A ring of 18 squares around 2/5 of a flux quantum

A · · · · ·
B C D E F ·
G ○ ○ ○ H I
J K ○ L M N
O P Q R · ·

A flux f = 2/5 threads the hole ○, and the lettered unit squares are field-free, with Neumann walls. Bound the lowest eigenvalue λ₁ of the continuum magnetic Laplacian.

Bounds, including those on the difference between two levels, are rounded outwards (lower ones down, upper ones up). Gaps and that difference come from the printed bounds.

For an upper bound, let ψ have constant modulus, and let its phase change only across the strips from the hole to the outside: C, D, E, G and Q of length 1; HI, JK, KP and LR of length 2; LMN of length 3. They cross at right angles in K and L, and add like resistors, to Σ1/length = 22/3, so λ₁ ≤ (4π/5)²/(18×22/3) ≤ 0.0479.

From below, split ψ into its means on the squares and a remainder, which costs at least π². That gives 1/λ₁ ≤ 1/a + 1/π², where a is the lowest level of the squares' graph Laplacian, with the phase 4π/5 on PQ. Less 0.0271, that matrix has these Gaussian pivots:

square | neighbours | diagonal | pivot
A | B | 0.9729 | 0.973
B | A C G | 2.9729 | 1.945
C | B D | 1.9729 | 1.459
D | C E | 1.9729 | 1.287
E | D F | 1.9729 | 1.196
F | E H | 1.9729 | 1.137
G | B J | 1.9729 | 1.072
H | F I M | 2.9729 | 2.056
I | H N | 1.9729 | 1.486
J | G K O | 2.9729 | 2.018
K | J P | 1.9729 | 1.477
L | M R | 1.9729 | 1.973
M | H L N | 2.9729 | 1.811
N | I M | 1.9729 | 0.317
O | J P | 1.9729 | 1.276
P | K O Q | 2.9729 | 0.852
Q | P R | 1.9729 | 0.799
R | L Q | 1.9729 | 0.00067

All 18 are positive, so a > 0.0271 and λ₁ ≥ 0.0270. On Crouzeix–Raviart triangles of diameter h:

h | edges | Liu's bound | linear Ritz | gap/Ritz | time
1 | 124 | 0.0305 | 0.0381 | 20% | 40 ms
1/2 | 464 | 0.0323 | 0.0354 | 8.8% | 40 ms
1/4 | 1792 | 0.0331 | 0.0344 | 3.8% | 70 ms
1/8 | 7040 | 0.03352 | 0.03401 | 1.4% | 0.3 s

Given Liu's bound on a higher level, Lehmann–Goerisch with quartic elements encloses two.

f | graph bound | given | λ₁ | λ₂ | strips' bound
1/10 | 0.00170 | λ₃ ≥ 0.259 | 0.002150 to 0.002151 | 0.1551 to 0.1552 | π²/3300 ≤ 0.00300
1/5 | 0.00684 | λ₃ ≥ 0.289 | 0.008576 to 0.008577 | 0.1288 to 0.1289 | π²/825 ≤ 0.0120
3/10 | 0.0152 | λ₃ ≥ 0.321 | 0.01919 to 0.01920 | 0.1013 to 0.1014 | 3π²/1100 ≤ 0.0270
2/5 | 0.0270 | λ₃ ≥ 0.346 | 0.03375 to 0.03376 | 0.07604 to 0.07605 | 4π²/825 ≤ 0.0479
9/20 | 0.0339 | λ₃ ≥ 0.354 | 0.04216 to 0.04217 | 0.06489 to 0.06490 | 27π²/4400 ≤ 0.0606
1/2 | 0.0401 | λ₃ ≥ 0.356 | 0.04831 to 0.04833 | 0.05782 to 0.05783 | π²/132 ≤ 0.0748

At f = 1/2 they avoid crossing by 0.00949 to 0.00952, and the lower quartic state has these probabilities, in percent and uncertified:

1.4   ·   ·   ·   ·   ·
1.6 0.4 0.2 1.8 4.1   ·
3.5   ○   ○   ○ 6.5 7.4
6.2 7.3   ○ 9.0 8.2 8.1
7.6 8.2 9.1 9.4   ·   ·